Ground state of 6 logarithmic charges on the interval (−2, 3) beside 3 fixed charges

6 classical unit charges move on the interval (−2, 3), with the pair energy −ln|x − x′|. Each also has the energy U(x) = −5 ln|x + 2| − ln|x| − 3 ln|x − 3|, from a charge 5 fixed at −2, a charge 1 fixed at 0 and a charge 3 fixed at 3. Find the lowest energy E₀, and how many charges lie on each side of 0.

Bounds, including the cost of any other n, are rounded outwards (lower ones down, upper ones up). Gaps come from the printed bounds.

With the order fixed, and the number n of charges left of 0, every term is convex, so the energy lies above its tangent plane and a stationary point is that sector's minimum. Following Stieltjes, let y = Π(x − x_i). The force on x_i from the other mobile charges is y″/(2y′), and must equal U′ = −5/(x + 2) − 1/x − 3/(x − 3). So (x³ − x² − 6x)y″ + (18x² − 20x − 12)y′ vanishes at all 6 zeros of y, and is a multiple of y. The leading power fixes the factor as 138x + λ, with λ still free.

Moving 138xy to the left leaves a tridiagonal eigenvalue problem for λ:
1 ↦ −138x
x ↦ −120x² − 20x − 12
x² ↦ −100x³ − 42x² − 36x
x³ ↦ −78x⁴ − 66x³ − 72x²
x⁴ ↦ −54x⁵ − 92x⁴ − 120x³
x⁵ ↦ −28x⁶ − 120x⁵ − 180x⁴
x⁶ ↦ −150x⁶ − 252x⁵
The leading minors of λ minus this matrix, by the three-term recursion, are
λ
λ² + 20λ − 1656
λ³ + 62λ² − 5136λ − 69552
λ⁴ + 128λ³ − 8244λ² − 552528λ + 7332768
λ⁵ + 220λ⁴ − 5828λ³ − 1891296λ² + 4573152λ + 1325621376
λ⁶ + 340λ⁵ + 10852λ⁴ − 3834816λ³ − 142250688λ² + 7244971776λ + 87800060160
λ⁷ + 490λ⁶ + 54796λ⁵ − 3759336λ⁴ − 676350720λ³ − 747646848λ² + 1142277666048λ + 3816424594944

The last has 7 real roots. Each gives a y with a different n, as isolating its zeros in interval arithmetic shows, so every sector is covered. Σx and E use the unrounded zeros.
λ | Σx | zeros | n | E, at least
−265.093 | −4.11 | −1.423, −1.097, −0.78, −0.489, −0.246, −0.076 | 6 | −15.4738
−185.142 | −1.255 | −1.346, −0.981, −0.634, −0.329, −0.105, 2.141 | 5 | −27.6587
−114.548 | 1.266 | −1.256, −0.844, −0.462, −0.155, 1.658, 2.325 | 4 | −36.0527
−53.882 | 3.433 | −1.148, −0.678, −0.256, 1.214, 1.879, 2.422 | 3 | −41.1895
−3.356 | 5.237 | −1.02, −0.467, 0.802, 1.438, 2.002, 2.481 | 2 | −43.543747
41.457 | 6.838 | −0.843, 0.463, 1.026, 1.58, 2.087, 2.524 | 1 | −43.4815
90.564 | 8.592 | 0.26, 0.703, 1.203, 1.701, 2.163, 2.562 | 0 | −40.9135
Each sector attains its E, so −43.543747 ≤ E₀ ≤ −43.543746, with n = 2. Any other n costs at least 0.062 more. For n = 2, y ≈ x⁶ − 5.237x⁵ + 6.646x⁴ + 4.533x³ − 10.82x² + 0.7632x + 2.729.

Cluster bounds, for comparison. Averaging over all subsets of m charges, E is 30/(m(m − 1)) times the mean energy of a subset in the weaker field tU, with t = (m − 1)/5. The same equation gives a subset's minimum. The last column is the gap per pair, relative to the unit coupling.
m | t | best positions | minimum | factor | lower bound | gap
2 | 1/5 | −0.728, 2.126 | −3.50270 | 15 | −52.541 | 60%
3 | 2/5 | −0.792, 1.152, 2.333 | −9.72969 | 5 | −48.649 | 34%
4 | 3/5 | −0.82, 0.763, 1.672, 2.429 | −18.52278 | 5/2 | −46.307 | 18%
5 | 4/5 | −0.835, 0.572, 1.276, 1.932, 2.486 | −29.78929 | 3/2 | −44.684 | 7.6%